Rydberg blockade on a triangle with a dangling site on each vertex, at detuning Δ = 3

Among 6 atoms, the blockaded pairs are 1–2, 1–3, 1–4, 2–3, 2–5, 3–6. No such pair may be doubly excited. In units of half the Rabi frequency, H = −Σ σˣᵢ − Δk on the allowed configurations, where k counts excited atoms and Δ = 3. Bound the lowest energy E₀.

Bounds, including those on Hψ/ψ, ⟨k⟩ and the cliques' levels, are rounded outwards (lower ones down, upper ones up). Widths come from the printed bounds.

Keeping the blockade only inside the cliques {1,4}, {2,5}, {3,6} enlarges the space, which can only lower the energy. Each clique is then a superatom whose drive grows as √size, with lowest level −(3 + √(9 + 4×2))/2 > −3.562, so E₀ ≥ −3×3.562 = −10.686.

Off-diagonal elements are ≤ 0, so E₀ ≥ min Hψ/ψ for any ψ > 0 (Barta). The N(k) configurations with k excitations leave at most F(k) atoms free to be excited. Take ψ = 1.78ᵏ. Then Hψ/ψ (last column) is lowest for an excited set that leaves the most free:
k | N | such a set | its free atoms | F | −k/1.78 − 3k − 1.78F ≥
0 | 1 | {} | {1…6} | 6 | −10.68
1 | 6 | {4} | {2,3,5,6} | 4 | −10.69
2 | 9 | {4,5} | {3,6} | 2 | −10.69
3 | 4 | {1,5,6} | {} | 0 | −10.69
So this ψ gives E₀ ≥ −10.69. From above, ψ = 2.4ᵏ weights the rows by N×5.76ᵏ ≈ 1, 34.6, 299, 764. The unrounded weights give ⟨k⟩ ≥ 2.662, so E₀ ≤ −(3 + 2/2.4)⟨k⟩ ≤ −10.20.

Now let ψ be any function of k. Barta gives E₀ ≥ −10.69 if every ratio r(k) = ψ(k+1)/ψ(k) has F(k)r(k) ≤ 10.69 − 3k − k/r(k−1). Rounding each down:
  r(0) = 10.69/6 → 1.781
  r(1) = (10.69 − 3 − 1/1.781)/4 → 1.782
  r(2) = (10.69 − 6 − 2/1.782)/2 → 1.783
and finally 10.69 − 9 − 3/1.783 ≈ 0.0074 ≥ 0. This is a tridiagonal eigenproblem with squared off-diagonals (k+1)F(k) = 6, 8, 6. Rayleigh's upper bound replaces F(k) by its mean (k+1)N(k+1)/N(k), giving 6, 2²×9/6 ≈ 6.00, 3²×4/9 ≈ 4.00.

Barta's and Rayleigh's bounds, each optimized separately, with parameters counted after symmetry and widths relative to the 1.3739 that driving provably gains below −9:
  ψ(k), from the two tridiagonal eigenvalues (3 parameters): [−10.6847, −10.2104], 35%
  a factor per excited atom (2 parameters): [−10.6430, −10.3475], 22%
  × a function of k (4 parameters): [−10.5888, −10.3481], 18%
  × a factor per free atom (5 parameters): [−10.4018, −10.3736], 2.1%
  eigenvector (all 20 configurations): [−10.3740, −10.3739]

Eigenvectors also give E₀ ≥ −9.7181 at Δ = 2.75 and −11.0401 at 3.25. By concavity in Δ, the ground state's ⟨k⟩ lies between 4(10.3739 − 9.7181) = 2.6232 and 4(11.0401 − 10.3739) = 2.6648. So a measurement finds one of the 4 maximum independent sets with probability ≥ ⟨k⟩ − 2 ≥ 0.6232 (numerically 0.69).